The saturation field of the ionic Hubbard model on the chain

Spin-½ electrons move on an infinite one-dimensional lattice with sites A and B in each cell. Each cell's bonds, with the far end's cell offset in brackets, are A–B, B–A(1). Each site has two bonds.

  H = −Σ_bonds t T_ij + Σ_sites [(U/2) q_i² + ε q_i],

with T_ij = Σ_σ (c†_iσ c_jσ + h.c.) and q_i = n_i − 1. Here t = 1 and U = 16; ε = 3 on A; ε = −3 on B. There is n = 1 electron per site. A field adds −ω times the total Sᶻ. What is the least ω = ω_c at which the state with all spins up is a ground state?

Bounds are rounded outwards (lower ones down, upper ones up), and Lanczos's values of Δ up. Percentages come from the printed bounds.

A lower bound on ω_c. The polarized state cannot hop, and is an eigenstate of H with energy 0 per site. If one flipped spin changes H by Δ, a dilute gas of them wins for ω < −Δ. Apply S⁻_A − S⁻_B, summed over the cells R with phase exp(ikR) at k = 0. Lanczos's recursion from this state has the diagonal elements 0, 16, 16, 16, 16 and squared couplings 8, 40, 0.4, 43.6. Two vectors give Δ = 8 − √(64 + 8) ≤ −0.4852, and further ones −0.5653, −0.5654 and −0.5655.
A larger basis has every configuration, up to translation, that H reaches in a few steps from a flip within one site. With 50 of them, the lowest Δ is about −0.566 at k = 0, −0.556 at π/6, −0.529 at π/3, −0.485 at π/2, −0.427 at 2π/3, −0.360 at 5π/6 and −0.287 at π. At k = 0 the proved bounds are:
steps | configurations | ω_c is at least
1 | 6 | 0.5562
2 | 10 | 0.5653
3 | 14 | 0.5655
Going on to 50 configurations adds nothing at this precision.
The flip can also fall apart. A hole at k = 0 changes H by at most 4.3945, and a distant down electron at k = 0 by at most 4.3945, which together prove nothing.

An upper bound. Spread the terms of one cell of H − ωSᶻ − μ Σ q_i over equivalent places in a cluster operator h. The whole is then a positive sum of symmetric copies of h, so if all spins up is lowest in each, it is an exact ground state. The table has the least ω for which this was proved, with each type of term's total shared equally and with the shares optimized. Sites are named by position, so B1 is site B of cell 1.
row | sites | bonds | equal weights | optimized | excess over 0.5655 | seconds
(a) | A0 B0 | 1 | 1.070 | 1.070 | 89% | <0.1
(b) | A0 B0 A1 | 2 | 0.673 | 0.673 | 19% | 0.1
(c) | A0 B0 A1 B1 | 3 | 0.844 | 0.576 | 1.9% | 0.2
(d) | A0 B0 A1 B1 A2 | 4 | 0.703 | 0.568 | 0.44% | 0.4
(e) | A0 B0 A1 B1 A2 B2 | 5 | 0.753 | 0.567 | 0.27% | 1
(f) | A0 B0 A1 B1 A2 B2 A3 | 6 | 0.673 | 0.566 | 0.088% | 4

Row (a), with sites numbered from 1 as listed, has bonds 12. At ω = 1.07 and μ = 0, take
  h = −2 T_12 + 8 q_1² + 8 q_2² + 3 q_1 − 3 q_2 − 1.07 Sᶻ_1 − 1.07 Sᶻ_2.
All spins up has −1.07. With Sᶻ lower by ½, 1, 3/2, … the lowest levels exceed that by about 4.93, 0.0005, 6.00, 2.14. So ω_c ≤ 1.07.

Row (b) has bonds 12 23. At ω = 0.68 and μ = −4.688, take
  h = −2(T_12 + T_23)/2 + 8(q_1² + q_3²)/2 + 8 q_2² + 7.688(q_1 + q_3)/2 + 1.688 q_2 − 0.68(Sᶻ_1 + Sᶻ_3)/2 − 0.68 Sᶻ_2.
All spins up has −0.68. The levels exceed that by about 0.02, 0.005, 0.007, 0.25, 1.03, 1.36. So ω_c ≤ 0.68. The table's 0.673 has a separate certificate, not shown, with less rounded coefficients.

Row (c) has bonds 12 23 34. At ω = 0.58 and μ = 0.001, take
  h = −0.5 T_12 − T_23 − 0.5 T_34 + 0.091 q_1² + 7.909 q_3² + 7.911 q_2² + 0.089 q_4² + 0.084 q_1 + 2.915 q_3 − 2.916 q_2 − 0.085 q_4 − 0.146 Sᶻ_1 − 0.434 Sᶻ_3 − 0.434 Sᶻ_2 − 0.146 Sᶻ_4.
All spins up has −0.58. The levels exceed that by about 0.05, 0.002, 0.08, 0.07, 0.30, 0.36, 1.07, 1.16. So ω_c ≤ 0.58. The table's 0.576 has a separate certificate.

Row (f) is best, and equal weights reach only 0.673. Result: 0.5655 ≤ ω_c ≤ 0.566. So no larger complex can lie more than 0.0005 per flip below the best of the trial states. The upper bound comes from row (f), by a separate certificate that is not shown.